Inner projections for two electrons on a 3-sphere

Two electrons on the surface of a 3-sphere in ℝ⁴ have H = −½(∇₁² + ∇₂²) + V, with V = 2/r along the chord r, for unit radius. For a radius of 2 bohr the energy is E/4 hartree. E is the second level of symmetry ³D°, whose states are functions of r times (x₁y₂ − x₂y₁)(z₁ + z₂) + (x₁z₂ − x₂z₁)(y₁ + y₂).

Bounds are rounded outwards (lower ones down, upper ones up). Gaps come from the printed numbers.

Write the state as f(r) times the free state with orbital momenta 1 and 2. On f, H = 11/2 + K + V, and means ⟨…⟩ have the weight r⁴(4 − r²)^(5/2) on [0, 2]. Here Krᵏ = ¼k(k + 10) rᵏ − k(k + 3) rᵏ⁻², so Kr = −4/r + (11/4)r and Kr² = −10 + 6r². Its levels are 0, 6, 14, 24, … ⟨Krᵏ⟩ = 0 and ⟨r⟩ = μ = (8192/2079)/π ≈ 1.254254 give ⟨r⁻¹⟩ = (11/16)μ, ⟨r²⟩ = 5/3, ⟨r³⟩ = (24/13)μ, ⟨r⁴⟩ = 10/3 and ⟨r⁵⟩ = (256/65)μ.

Schwarz's inequality gives V ≥ |g⟩⟨g|/⟨g²/V⟩ for any g. Choosing g = (K − ε)f makes this weaker repulsion solvable: it lifts as many of K's levels above ε as the quadratic form G = ⟨fg⟩ + ⟨g²/V⟩ has negative directions. Try f = 1 − (3/5)r², with Kf = 6 − (18/5)r² and 1/V = r/2:
⟨f²⟩ = ⟨1 − (6/5)r² + (9/25)r⁴⟩ = 1 − 2 + 6/5 = 1/5
⟨rf²⟩ = ⟨r − (6/5)r³ + (9/25)r⁵⟩ = μ − (144/65)μ + (2304/1625)μ = (329/1625)μ.
So G ≈ 0.12697(ε − 6)² − 0.20000(ε − 6), negative from 6.000 to 7.575. Hence E − 11/2 ≥ 7.575.

At ε = 7.86, one of two levels must be lifted:
f = 1 + 1.11r − 1.403r²
g = −4.44/r + 6.17 − 5.6721r + 2.60958r²
⟨fg⟩ ≈ ⟨−4.44/r + 1.2416 + 7.40592r − 12.342961r² + 10.85459r³ − 3.6612407r⁴⟩ ≈ −0.939536
⟨g²/V⟩ ≈ ⟨9.8568/r − 27.3948 + 44.218574r − 46.583392r² + 32.187468r³ − 14.801799r⁴ + 3.4049539r⁵⟩ ≈ 0.939208.
G ≈ −0.000328 < 0, so E − 11/2 ≥ 7.86. Bazley's projection on 2, 3, 4, 8 and 16 of K's eigenfunctions gives 7.697, 7.829, 7.858, 7.8760 and 7.87790.

Building f from the first n of 1, r, r², …, with Rayleigh–Ritz in the same, encloses E − 11/2. Gaps are relative to V's shift of this level, about 1.88.
n | lower | upper | gap | time
3 | 7.860 | 7.881 | 1.1% | 10 ms
4 | 7.878044 | 7.878101 | 0.0030% | 10 ms
6 | 7.878096244 | 7.878096257 | 6.9×10⁻⁷% | 20 ms
So 13.378096244 ≤ E ≤ 13.378096257.